Building a superpotential for a Coulomb potential with an exponential well in two dimensions, one function at a time

In the continuum in two dimensions, H = −½∇² + V(r) in atomic units, with V(r) = −1/r − 0.5e^(−r). Bound the lowest level E with m = 0 and with |m| = 1 by factorizing H. Errors are relative to the binding energy.

Bounds are rounded outwards (lower ones down, upper ones up). Errors come from the printed numbers, unless stated otherwise; those marked "under" are worst cases, rounded up.

For m = 0 and any φ(r), let A = d/dr − 1/(2r) + φ. On reduced radial functions H = ½A†A + L, where L = V + ½(φ′ + φ/r − φ²), so E ≥ inf L (Barta), as A†A ≥ 0. If the solution of Au = 0 has a finite norm and energy, it gives the upper bound ⟨L⟩. Maximizing inf L is a convex problem. Of 27 candidate terms, each step adds the one that does best and can be rounded and proved in interval arithmetic, with near ties going to the shorter formula. A few of the others, picked by rank, are compared with it, using unrounded and uncertified optima. The tables give each step's bounds, L at a few radii, and the time to round and prove the lower bound. Errors are measured from the middle of the node count's interval.

1. Alone, a constant leaves an error of 3.0%. Using 1/(2 + r) instead would make it 7.8 times as large, and using e^(−0.5r) instead would make it 8.5 times as large. With φ = 2.05, L = 0.025/r − 2.10125 − 0.5e^(−r) ≥ −2.391, tightest at r ≈ 0.25. Here u = √r exp(−2.05r).
2. Adding r e^(−0.5r) removes 99% of the error. That gain would be 89% as large with r e^(−0.25r²), 81% with r/√(0.25 + r²) and under 1% with 1/√r. With φ = 2.0003 + 0.1744r e^(−0.5r), L = 0.00015/r − 2.000600045 + 0.1744e^(−0.5r) − 0.39245232r e^(−0.5r) − 0.5e^(−r) − 0.01520768r²e^(−r) ≥ −2.32312, tightest at r ≈ 0.12 and 0.71. Here u = √r exp(−2.0003r + 0.6976e^(−0.5r) + 0.3488r e^(−0.5r)).
3. Adding r e^(−5r) removes 25% of the error. That gain would be 96% as large with r/(0.04 + r²), 73% with r e^(−25r²) and under 1% with 1/√r. With φ = 2 + 0.1745r e^(−0.5r) + 0.003r e^(−5r), L = −2 + 0.1745e^(−0.5r) − 0.392625r e^(−0.5r) − 0.5e^(−r) − 0.015225125r²e^(−r) + 0.003e^(−5r) − 0.0135r e^(−5r) − 0.0005235r²e^(−5.5r) − 0.0000045r²e^(−10r) ≥ −2.32295, tightest at r ≈ 0.14 and 0.63.
4. Adding 1/(2 + r) removes 42% of the error. That gain would be 64% as large with e^(−0.5r). With φ = 2.06 + 0.1444r e^(−0.5r) + 0.004r e^(−5r) − 0.11996/(2 + r), φ′ = 0.0722(2 − r)e^(−0.5r) + 0.004(1 − 5r)e^(−5r) + 0.11996/(2 + r)² and L ≥ −2.32274, tightest at r ≈ 0.19 and 0.88.
5. Adding r e^(−0.25r²) removes 97% of the error. That gain would be 98% as large with r/√(4 + r²). With φ = 2.1092 + 0.1354r e^(−0.5r) + 0.00049r e^(−5r) − 0.2184/(2 + r) − 0.012862r e^(−0.25r²), φ′ = 0.0677(2 − r)e^(−0.5r) + 0.00049(1 − 5r)e^(−5r) + 0.2184/(2 + r)² + 0.006431(r² − 2)e^(−0.25r²) and L ≥ −2.3224611, tightest at r ≈ 0.20, 0.63 and 1.6.

A validated node count gives −2.32245225 < E < −2.32245224.
step | lower | error | upper | error | L(0.03) | L(0.17) | L(0.41) | L(0.81) | L(2) | time
1 | −2.391 | 3.0% | −2.32189 | 0.024% | −1.753 | −2.376 | −2.372 | −2.293 | −2.156 | 8 ms
2 | −2.32312 | 0.029% | −2.3224501 | 0.000092% | −2.32063 | −2.32301 | −2.32276 | −2.32298 | −2.3010 | 40 ms
3 | −2.32295 | 0.021% | −2.3224500 | 0.000097% | −2.32270 | −2.32294 | −2.32284 | −2.32274 | −2.3006 | 60 ms
4 | −2.32274 | 0.012% | −2.32245174 | 0.000022% | −2.32176 | −2.32273 | −2.32252 | −2.32272 | −2.3116 | 0.1 s
5 | −2.3224611 | 0.00038% | −2.322452239 | under 5×10⁻⁷% | −2.3224076 | −2.3224605 | −2.3224568 | −2.3224549 | −2.322282 | 0.2 s

Refitting without one term multiplies the final unrounded error by 1000 (a constant), 440 (r e^(−0.5r)), 3.1 (r e^(−5r)), 54 (1/(2 + r)) and 32 (r e^(−0.25r²)). At step 2 the dual optimum (uncertified), the lowest-energy distribution that these terms can't rule out, puts probabilities 0.402 and 0.598 at r ≈ 0.123 and 0.705. Its ⟨r⟩ ≈ 0.471 and ⟨V⟩ ≈ −4.44 compare with the true 0.480 and −4.45.

For |m| = 1, L = V + ½(φ′ + 3φ/r − φ²).

1. Alone, a constant leaves an error of 9.8%. Using 1/(10 + r) instead would make it 1.6 times as large, and using e^(−0.1r) instead would make it 1.8 times as large. With φ = 0.79, L = 0.185/r − 0.31205 − 0.5e^(−r) ≥ −0.313, tightest at r ≈ 1.0 and ∞. Here u = r^(3/2) exp(−0.79r).
2. Adding r e^(−0.5r) removes 89% of the error. That gain would be 99.9% as large with r/(4 + r²). With φ = 0.7 + 0.15r e^(−0.5r), L = 0.05/r − 0.245 + 0.3e^(−0.5r) − 0.1425r e^(−0.5r) − 0.5e^(−r) − 0.01125r²e^(−r) ≥ −0.2883, tightest at r ≈ 2.0. Here u = r^(3/2) exp(−0.7r + 0.6e^(−0.5r) + 0.3r e^(−0.5r)).
3. Adding 1/(0.5 + r) removes 66% of the error. That gain would be 81% as large with r/(0.25 + r²). With φ = 0.75 + 0.109r e^(−0.5r) − 0.0407/(0.5 + r), L = 0.125/r − 0.28125 − 0.06105/(r(0.5 + r)) + 0.030525/(0.5 + r) + 0.218e^(−0.5r) − 0.109r e^(−0.5r) + 0.019521755/(0.5 + r)² + 0.0044363r e^(−0.5r)/(0.5 + r) − 0.5e^(−r) − 0.0059405r²e^(−r) ≥ −0.2862, tightest at r ≈ 1.0 and 3.2.

A validated node count gives −0.28514145 < E < −0.28514144.
step | lower | error | upper | error | L(0.4) | L(1.3) | L(2.3) | L(3.7) | L(7) | time
1 | −0.313 | 9.8% | −0.28494 | 0.071% | −0.185 | −0.306 | −0.282 | −0.274 | −0.286 | 8 ms
2 | −0.2883 | 1.1% | −0.28502 | 0.043% | −0.2574 | −0.2881 | −0.2881 | −0.2834 | −0.2599 | 20 ms
3 | −0.2862 | 0.37% | −0.2851353 | 0.0022% | −0.2717 | −0.2857 | −0.2855 | −0.2859 | −0.2772 | 60 ms

At step 3 the dual optimum (uncertified), the lowest-energy distribution that these terms can't rule out, puts probabilities 0.324 and 0.676 at r ≈ 0.986 and 3.28. Its ⟨r⟩ ≈ 2.54 and ⟨V⟩ ≈ −0.608 compare with the true 2.48 and −0.609.

These factorizations alone put the excitation energy between 2.0362 and 2.0374.